Sums of squares for the compass ladder in a field

Each cell n ∈ ℤ has two spins ½, with Pauli matrices (Xₙ, Yₙ, Zₙ) and (X′ₙ, Y′ₙ, Z′ₙ), and

H = Σₙ [−XₙXₙ₊₁ − X′ₙX′ₙ₊₁ + 0.5 ZₙZ′ₙ − 2 (Zₙ + Z′ₙ)].

Bound the ground-state energy per cell, e, by writing H as a constant plus squares.

Bounds are rounded outwards (lower ones down, upper ones up), but values after ≈ are rounded to the nearest. Gaps come from the printed numbers.

Term by term, e ≥ −6.5. Anticommuting terms do better: (−X₁X₂ − 2Z₁)² = 5 and (−X′₁X′₂ − 2Z′₁)² = 5, which leaves 0.5Z₁Z′₁, so e ≥ −√5 − √5 − 0.5 ≥ −4.973.

A square A†A has a nonnegative mean, and a Pauli string's lies in [−1, 1]. Write ≃ for equality once summed over translates.
A = 7 − 6Z₁ − 4X₁X₂ has A†A = 101 − 84Z₁ − 56X₁X₂.
B = 4 − Z₁ − 4Z′₁ + 2iY′₁X′₂ has B†B = 37 − 8Z₁ − 32Z′₁ + 8Z₁Z′₁ − 16X′₁X′₂.
The summand of H is then ≃ (1/56) A†A + (1/16) B†B − 461/112, so e ≥ −461/112 ≈ −4.1161.

A better choice:
C = 11 − 10Z′₁ + Z₁Z′₁ − 6X′₁X′₂ has C†C = 258 − 20Z₁ − 220Z′₁ + 22Z₁Z′₁ − 132X′₁X′₂.
D = 7 − 6Z₂ + 2Y₁Y₂ − 3X₂X₃ has D†D = 98 − 84Z₂ + 28Y₁Y₂ − 42X₂X₃ ≃ 98 − 84Z₁ − 42X₁X₂ + 28Y₁Y₂.
E = 1 − Z₁ − Z′₁ + Z₁Z′₁ has E†E = 4 − 4Z₁ − 4Z′₁ + 4Z₁Z′₁.
F = 11 − 5Z₁ − 5Z₂ − 8X₁X₂ − 3Y₁Y₂ has F†F = 244 − 110Z₁ − 110Z₂ − 176X₁X₂ − 66Y₁Y₂ + 2Z₁Z₂ ≃ 244 − 220Z₁ − 176X₁X₂ − 66Y₁Y₂ + 2Z₁Z₂.
The summand of H is then ≃ 0.00758 C†C + 0.0085 D†D + 0.083 E†E + 0.00362 F†F − 4.00392 − 0.006 Z₁ − 0.0004 Z′₁ + 0.00124 Z₁Z′₁ − 0.00588 X₁X₂ + 0.00092 Y₁Y₂ − 0.00724 Z₁Z₂ + 0.00056 X′₁X′₂, so e ≥ −4.02616, after subtracting the sizes of the leftover strings.

Matrix-product states of bond dimension χ give e ≤ −3.721 (χ = 2), −3.837 (χ = 4) and −3.838 (χ = 8 to 32). From its unrounded means, the best has ⟨C†C⟩ = 17.4, ⟨D†D⟩ = 1.75, ⟨E†E⟩ = 0.036 and ⟨F†F⟩ = 8.2. With their weights these contribute 0.132 + 0.015 + 0.003 + 0.030 = 0.180 to its excess of about 0.188 over −4.02616, and the leftover strings the rest. The best product state found has −3.600, which puts the correlation energy at about 0.238. Gaps to −3.838 below are fractions of that.

A semidefinite program finds the best squares built from all strings, of limited length, in a window of sites (ordered 1, 1′, 2, …), with leftover terms of H bounded by their size:

most factors | most sites spanned | window | strings | e ≥ | gap | time
1 | 1 | 4 | 13 | −4.264 | 179% | 0.01 s
1 | 1 | 12 | 37 | −4.043 | 86% | 0.02 s
2 | 2 | 4 | 40 | −4.095 | 108% | 0.02 s
2 | 2 | 10 | 112 | −3.878 | 17% | 0.07 s
2 | 3 | 6 | 100 | −3.921 | 35% | 0.05 s
3 | 3 | 4 | 112 | −4.095 | 108% | 0.03 s
3 | 3 | 6 | 208 | −3.921 | 35% | 0.2 s
2 | 3 | 10 | 184 | −3.855 | 7.1% | 0.2 s
3 | 3 | 8 | 304 | −3.872 | 14% | 1 s
3 | 4 | 6 | 397 | −3.921 | 35% | 0.6 s
4 | 4 | 6 | 640 | −3.921 | 35% | 2 s

So −3.855 ≤ e ≤ −3.838. The lower bound comes from the row (2, 3, 10), by a separate certificate that is not printed.

uncertified mean | best row's optimum | trial state
XₙXₙ₊₁ | 0.377 | 0.343
X′ₙX′ₙ₊₁ | 0.377 | 0.343
ZₙZ′ₙ | 0.746 | 0.780
Zₙ | 0.868 | 0.885
Z′ₙ | 0.868 | 0.885
YₙYₙ₊₁ | −0.262 | −0.267
ZₙZₙ₊₁ | 0.853 | 0.876